Certified correlations of a spin-½ Heisenberg strip with three sites, two triangles and one pendant spin per cell

Each cell n ∈ ℤ has spins aₙ, bₙ and cₙ of length ½ (ħ = 1), and

H = Σₙ [aₙ·bₙ + aₙ·cₙ + cₙ·aₙ₊₁ + aₙ·aₙ₊₁ + cₙ·cₙ₊₁].

Bound the mean of O = aₙ·aₙ₊₁, averaged over n, in every ground state, and then other correlations.

Bounds, including those on probabilities, are rounded outwards (lower ones down, upper ones up). Widths and probabilities come from the printed bounds.

The spectrum of O runs from −0.75 to 0.25. A matrix-product state of bond dimension χ = 48 has energy at most U = −1.3652 per cell. A ground state of H is a trial state for H + tΣₙO, so if that operator's energy is at least L(t), then t⟨O⟩ ≥ L(t) − U.

For t = −1, that operator is the sum of the translates of

K = 0.5 a₂·b₂ + 0.5 a₃·b₃ + 0.55 a₂·c₂ + 0.45 a₃·c₃ + 0.45 c₁·a₂ + 0.55 c₂·a₃ + 0.5 c₁·c₂ + 0.5 c₂·c₃.

The sectors of K begin at −1.3291 for total spin ½, −1.026 for 3/2, −0.368 for 5/2 and 1 for 7/2. So ⟨O⟩ ≤ (−1.330 + 1.3652)/(−1) ≤ −0.035.

Averaged over translations, any state's density matrix on the consecutive sites b₁, c₁, a₂, b₂, c₂, a₃, b₃, c₃, a₄, b₄, c₄ (written b₁…c₄) has equal marginals on its first and last eight spins. Minimizing the energy over all such matrices, at round values of t picked with hindsight from the optimization below, gives:

t | L(t) | ⟨O⟩
−1 | −1.305 | ≤ −0.060
−0.5 | −1.326 | ≤ −0.078
−0.2 | −1.3643 | ≤ −0.004
0.2 | −1.4521 | ≥ −0.435
0.5 | −1.543 | ≥ −0.356
1 | −1.725 | ≥ −0.360

With t optimized for each side, and shown rounded, the interval closes as follows. Each row rests on separate certificates, which are not printed. At infinite t, H drops out, which leaves a bound on O alone, such as an end of its spectrum. Widths are fractions of the operator's spectral range.

best cluster tried of each length, by L(0) | L(0) | best t (lower, upper) | ⟨O⟩ | width | time
c₁…a₃ | −1.75001 | ∞, −1.42 | −0.75 to 0.114 | 86% | 0.06 s
b₁…a₃ | −1.75001 | ∞, −1.42 | −0.75 to 0.114 | 86% | 0.07 s
c₁…c₃ | −1.537 | 2.4, −0.796 | −0.729 to −0.044 | 69% | 0.1 s
c₁…a₄ | −1.442 | 1.3, −0.745 | −0.419 to −0.047 | 37% | 0.1 s
b₁…a₄ | −1.427 | 0.94, −0.69 | −0.385 to −0.051 | 33% | 0.3 s
c₁…c₄ | −1.409 | 0.65, −0.56 | −0.383 to −0.073 | 31% | 0.7 s
b₁…c₄ | −1.404 | 0.635, −0.556 | −0.351 to −0.080 | 27% | 3 s

Without any U, b₁…c₄ allows −0.501 to 0.25; with U = −0.74999 (χ = 1), −0.501 to 0.246; with U = −1.147 (χ = 2), −0.486 to 0.111; with U = −1.298 (χ = 4), −0.423 to 0.007; with U = −1.348 (χ = 8), −0.375 to −0.052.

The same method bounds other means. The last two columns, from the density matrix that gives L(0) and from the trial state, are uncertified.

operator | spectral range | proved on b₁…c₄ | width | at L(0) | trial state
aₙ·bₙ | 1 | −0.720 to −0.466 | 25% | −0.624 | −0.623
aₙ·cₙ | 1 | −0.270 to 0.139 | 41% | −0.043 | −0.071
aₙ·aₙ₊₁ | 1 | −0.351 to −0.080 | 27% | −0.220 | −0.195
cₙ·cₙ₊₁ | 1 | −0.501 to −0.359 | 14% | −0.473 | −0.404
bₙ·cₙ | 1 | −0.161 to 0.184 | 35% | 0.031 | 0.051
bₙ·aₙ₊₁ | 1 | 0.068 to 0.232 | 16% | 0.168 | 0.152
bₙ·bₙ₊₁ | 1 | −0.360 to −0.082 | 28% | −0.227 | −0.203
bₙ·cₙ₊₁ | 1 | −0.232 to 0.129 | 36% | −0.035 | −0.074
cₙ·aₙ₊₂ | 1 | −0.130 to 0.178 | 31% | 0.033 | 0.068

These averages over n have consequences. The spins aₙ and bₙ are entangled for at least some n, as −0.466 < −0.25, the limit for separable states, and form a singlet with mean probability 71.6 to 97.0%. The spins cₙ and cₙ₊₁ are entangled for at least some n, as −0.359 < −0.25, and form a singlet with mean probability 60.9 to 75.1%. The signs of ⟨aₙ·cₙ⟩, ⟨bₙ·cₙ⟩, ⟨bₙ·cₙ₊₁⟩ and ⟨cₙ·aₙ₊₂⟩ stay open.